A ladder of bounds on the lowest ¹Σ⁺, ³Σ⁺ and ³Π levels of LiHe₂H⁶⁺ (line, R = 2 bohr)

Two electrons move in the continuum around fixed nuclei: Li, H, He(1) and He(2) lie on a line in that order, with spacing R, where R = 2. In atomic units Ĥ = h₁ + h₂ + 1/r₁₂, with h = −∇²/2 − 3/r_Li − 1/r_H − 2/r_He(1) − 2/r_He(2). Energies omit the nuclear repulsion, 2/2 + 3/2 + 4/2 + 2/4 + 6/4 + 6/6 = 7.5. The point group is C∞v, of whose rotations about the z axis only multiples of 45° are used to sort the states. In each of the sectors ¹Σ⁺ (totally symmetric), ³Σ⁺ and ³Π (transforming like x), the levels are E₀ ≤ E₁ ≤ …, with each multiplet counted once. Enclose E₀.

Bounds are rounded outwards (lower ones and ρ down, upper ones up). Percentage gaps come from the printed numbers.

The simplest bound unites the centres. With the hydrogen-like g_A = −∇²/2 − 8/r_A, h = (3/8)g_Li + (1/8)g_H + (1/4)g_He(1) + (1/4)g_He(2), so dropping the repulsion and filling each g's shells gives at least −64 for singlets (1s²) and −40 for triplets (1s 2s). The states of h below −1.92 are counted by the eigenvalues above 1 of its Birman–Schwinger kernel. Expanding that in 1540 Sturmians, with a bound on the rest, shows that eigenvalue number 14 is at most 0.992, so there are only 13: 7×σ + 3×π. Gaussian orbitals |i⟩ approximate those, and 6×σ + 2×π more, marked °, allow for correlation. Bounds on their residuals prove h ≥ Σ eᵢ|i⟩⟨i| − 1.92(1 − P), where P projects on all 23. These are the main ones used below, with their radius about the centre of charge, their mean inverse distance from each kind of centre (which shows where they sit) and their e:

orbital | √⟨r²⟩ | ⟨1/r_Li⟩ | ⟨1/r_H⟩ | ⟨1/r_He(1)⟩ | ⟨1/r_He(2)⟩ | e
1σ | 2.79 | 3.00 | 0.51 | 0.25 | 0.17 | −5.848
2σ | 1.73 | 0.24 | 0.49 | 1.86 | 0.63 | −4.303
3σ | 3.08 | 0.19 | 0.33 | 0.69 | 1.85 | −3.717
4σ | 1.64 | 0.58 | 1.24 | 0.55 | 0.31 | −3.259
1π | 2.4 | 0.52 | 0.54 | 0.44 | 0.27 | −2.511
2π | 2.7 | 0.47 | 0.42 | 0.52 | 0.37 | −2.359
5σ | 2.2 | 0.62 | 0.67 | 0.58 | 0.37 | −2.322
3π | 3.0 | 0.37 | 0.42 | 0.42 | 0.43 | −1.971
4π° | 2.5 | 0.42 | 0.42 | 0.85 | 0.39 | −1.422

¹Σ⁺ has 13·14/2 (σ⊗σ) + 5·6/2 (π⊗π) = 106 configurations. ³Σ⁺ has 13·12/2 (σ⊗σ) + 5·4/2 (π⊗π) = 88 configurations. ³Π has 13·5 (σ⊗π) = 65 configurations. Without repulsion a configuration has its bare energy, the sum of its e. A state with an electron outside P is only known to lie above −5.848 − 1.92 = −7.768, a ceiling on every bound from these orbitals. Bazley's projection restores part of the repulsion: by Cauchy–Schwarz, 1/r₁₂ is at least the operator that is (Q r₁₂ Q)⁻¹ on a set Q of configurations and 0 elsewhere, so that replacement lowers every level.

Alone in Q, a configuration is lifted by 1/⟨r₁₂⟩, which is less than its true ⟨1/r₁₂⟩, while the others stay at their bare energies. The lowest few are:

sector | configuration | bare | ⟨r₁₂⟩ | bare + 1/⟨r₁₂⟩ | ⟨1/r₁₂⟩
¹Σ⁺ | (1σ)² | −5.848 − 5.848 = −11.696 | 0.7316 | −10.33 | 1.87
¹Σ⁺ | 1σ 2σ | −5.848 − 4.303 = −10.151 | 4.218 | −9.91 | 0.246
¹Σ⁺ | 1σ 3σ | −5.848 − 3.717 = −9.565 | 5.601 | −9.39 | 0.191
¹Σ⁺ | 1σ 4σ | −5.848 − 3.259 = −9.107 | 2.252 | −8.66 | 0.585
³Σ⁺ | 1σ 2σ | −5.848 − 4.303 = −10.151 | 4.218 | −9.91 | 0.246
³Σ⁺ | 1σ 3σ | −5.848 − 3.717 = −9.565 | 5.602 | −9.39 | 0.190
³Σ⁺ | 1σ 4σ | −5.848 − 3.259 = −9.107 | 2.293 | −8.67 | 0.523
³Σ⁺ | 1σ 5σ | −5.848 − 2.322 = −8.170 | 2.712 | −7.80 | 0.525
³Π | 1σ 1π | −5.848 − 2.511 = −8.359 | 2.720 | −7.99 | 0.489
³Π | 1σ 2π | −5.848 − 2.359 = −8.207 | 3.452 | −7.92 | 0.430
³Π | 1σ 3π | −5.848 − 1.971 = −7.819 | 4.017 | −7.57 | 0.352
³Π | 1σ 4π° | −5.848 − 1.422 = −7.270 | 3.973 | −7.02 | 0.358

With Q made of all configurations of the lowest orbitals (21 s in all), each sector's first two levels are bounded as follows:

orbitals | size of Q in ¹Σ⁺ | E₀ ≥ | E₁ ≥ | size of Q in ³Σ⁺ | E₀ ≥ | E₁ ≥ | size of Q in ³Π | E₀ ≥ | E₁ ≥
1 | 1 | −10.330 | −10.151 | 0 | −10.151 | −9.565 | 0 | −8.359 | −8.207
2 | 3 | −10.330 | −9.914 | 1 | −9.914 | −9.565 | 0 | −8.359 | −8.207
3 | 6 | −10.329 | −9.912 | 3 | −9.912 | −9.382 | 0 | −8.359 | −8.207
4 | 10 | −10.319 | −9.910 | 6 | −9.910 | −9.380 | 0 | −8.359 | −8.207
8 | 13 | −10.317 | −9.910 | 7 | −9.910 | −9.380 | 8 | −8.049 | −7.819
13 | 34 | −10.281 | −9.909 | 24 | −9.909 | −9.379 | 21 | −8.046 | ceiling
18 | 65 | −10.265 | −9.909 | 51 | −9.909 | −9.378 | 40 | −8.045 | ceiling
23 | 106 | −10.148 | −9.908 | 88 | −9.908 | −9.378 | 65 | −8.044 | ceiling

For a normalized ψ of K symmetrized correlated Gaussians, λ = ⟨Ĥ⟩ is an upper bound and r = (Ĥ − λ)ψ is the residual. If λ < ρ ≤ E₁, then (Ĥ − E₀)(Ĥ − ρ) ≥ 0, which gives Temple's E₀ ≥ λ − ‖r‖²/(ρ − λ). Even with half its kinetic energy, h is certified to stay above −13.9. So with T the electrons' kinetic energy and any s > 0, Ĥ + c ≥ (T + s)/2 for c = 27.8 + s/2. Dividing the product by Ĥ + c discounts the residual's short wavelengths, and gives the weighted bound E₀ ≥ λ − μ(ρ + c)/(ρ − λ) for a certified μ ≥ 2⟨r|(T + s)⁻¹|r⟩. Both norms are rounded up far enough to cover the rounding of λ.

¹Σ⁺ has ρ = −9.908, s = 10 and c = 32.8:

K | λ | ‖r‖² | μ | Temple's bound | weighted bound | seconds
4 | −9.918 | 23.1 | 0.100 | −2320.0 | −238.838 | 0.2
8 | −9.958 | 13.1 | 0.0244 | −272.0 | −21.130 | 0.5
16 | −9.968 | 7.64 | 0.00436 | −137.4 | −11.632 | 1
32 | −9.970 | 3.58 | 0.00106 | −67.8 | −10.362 | 2.2
64 | −9.9709 | 1.70 | 0.000230 | −37.0 | −10.0547 | 5.4
128 | −9.97104 | 0.716 | 1.62×10⁻⁵ | −21.4 | −9.97693 | 17
256 | −9.971047 | 0.331 | 1.84×10⁻⁶ | −15.23 | −9.971716 | 60

In the last row ρ − λ = 0.063047, so the weighted bound subtracts 1.84×10⁻⁶·22.892/0.063047 ≤ 0.000669.

³Σ⁺ has ρ = −9.378, s = 10 and c = 32.8:

K | λ | ‖r‖² | μ | Temple's bound | weighted bound | seconds
4 | −9.728 | 21.1 | 0.178 | −70.1 | −21.640 | 0.2
8 | −9.828 | 15.5 | 0.0716 | −44.3 | −13.555 | 0.5
16 | −9.873 | 9.90 | 0.0245 | −29.9 | −11.033 | 1.1
32 | −9.885 | 5.63 | 0.00435 | −21.0 | −10.086 | 2.1
64 | −9.8872 | 2.21 | 0.000472 | −14.23 | −9.9090 | 5.2
128 | −9.88742 | 0.798 | 3.71×10⁻⁵ | −11.46 | −9.88913 | 16
256 | −9.887442 | 0.324 | 3.63×10⁻⁶ | −10.524 | −9.887609 | 56

In the last row ρ − λ = 0.509442, so the weighted bound subtracts 3.63×10⁻⁶·23.422/0.509442 ≤ 0.000167.

³Π has ρ = −7.768, s = 10 and c = 32.8 (its Gaussians also reach ³Φ, which Bazley's bound puts above −7.768):

K | λ | ‖r‖² | μ | Temple's bound | weighted bound | seconds
4 | −7.942 | 16.5 | 0.0814 | −102.8 | −19.653 | 0.3
8 | −7.997 | 9.80 | 0.0369 | −50.8 | −12.031 | 0.8
16 | −8.022 | 6.99 | 0.0107 | −35.6 | −9.077 | 1.7
32 | −8.029 | 3.34 | 0.00250 | −20.9 | −8.269 | 3.9
64 | −8.0303 | 1.58 | 0.000380 | −14.06 | −8.0666 | 9.6
128 | −8.03047 | 0.546 | 7.36×10⁻⁵ | −10.12 | −8.03749 | 26
256 | −8.03049 | 0.534 | 2.54×10⁻⁵ | −10.07 | −8.03292 | 95

In the last row ρ − λ = 0.26249, so the weighted bound subtracts 2.54×10⁻⁵·25.032/0.26249 ≤ 0.00243.

Here are the lower bounds together. In brackets is each one's gap to the best upper bound, relative to the ionization energy (the ion's ground energy, from a separate trial function, less this level's upper bound: −5.839 + 9.971 = 4.132 for ¹Σ⁺, −5.839 + 9.887 = 4.048 for ³Σ⁺, −5.839 + 8.030 = 2.191 for ³Π).

method | ¹Σ⁺ | ³Σ⁺ | ³Π
united centres | −64 (1308%) | −40 (744%) | −40 (1459%)
bare | −11.696 (42%) | −10.151 (6.5%) | −8.359 (15%)
Bazley, one configuration | −10.330 (8.7%) | −9.914 (0.66%) | −8.207 (8.1%)
Bazley, 23 orbitals | −10.148 (4.3%) | −9.908 (0.51%) | −8.044 (0.62%)
Temple | −15.23 (127%) | −10.524 (16%) | −10.07 (93%)
weighted | −9.971716 (0.016%) | −9.887609 (0.0041%) | −8.03292 (0.11%)
E₀ ∈ | [−9.971716, −9.971047] | [−9.887609, −9.887442] | [−8.03292, −8.03049]

³Σ⁺ − ¹Σ⁺ is in [0.083438, 0.084274], and the first row whose bound on ³Σ⁺ proves that order is "Bazley, one configuration". ³Π − ¹Σ⁺ is in [1.938127, 1.941226], and the first row whose bound on ³Π proves that order is "bare". Adding 7.5 for the centres puts ¹Σ⁺ above −2.472, at least 4.750 above separated ground-state Li⁺ + He²⁺ + He²⁺ + H⁺ (at most −(3 − 5/16)² ≤ −7.222, by a screened 1s² trial function). Adding 7.5 for the centres puts ³Σ⁺ above −2.388, at least 4.112 above separated ground-state Li²⁺ + He⁺ + He²⁺ + H⁺ (−9/2 − 2 = −6.5). The lowest triplet is ³Σ⁺, as the same methods give ³Π ≥ −8.03292 and at least −7.768 in every other sector. The last trial functions have these means, which are not bounds (Σ runs over the electrons, and equivalent centres are averaged):

state | kinetic energy | r₁₂ | 1/r₁₂ | Σ1/r_Li | Σ1/r_H | Σ1/r_He(1) | Σ1/r_He(2)
¹Σ⁺ | 7.177 | 0.917 | 1.531 | 5.303 | 1.037 | 0.525 | 0.341
³Σ⁺ | 6.362 | 4.31 | 0.241 | 3.233 | 0.977 | 2.058 | 0.849
³Π | 5.407 | 4.35 | 0.250 | 3.243 | 0.933 | 0.899 | 0.614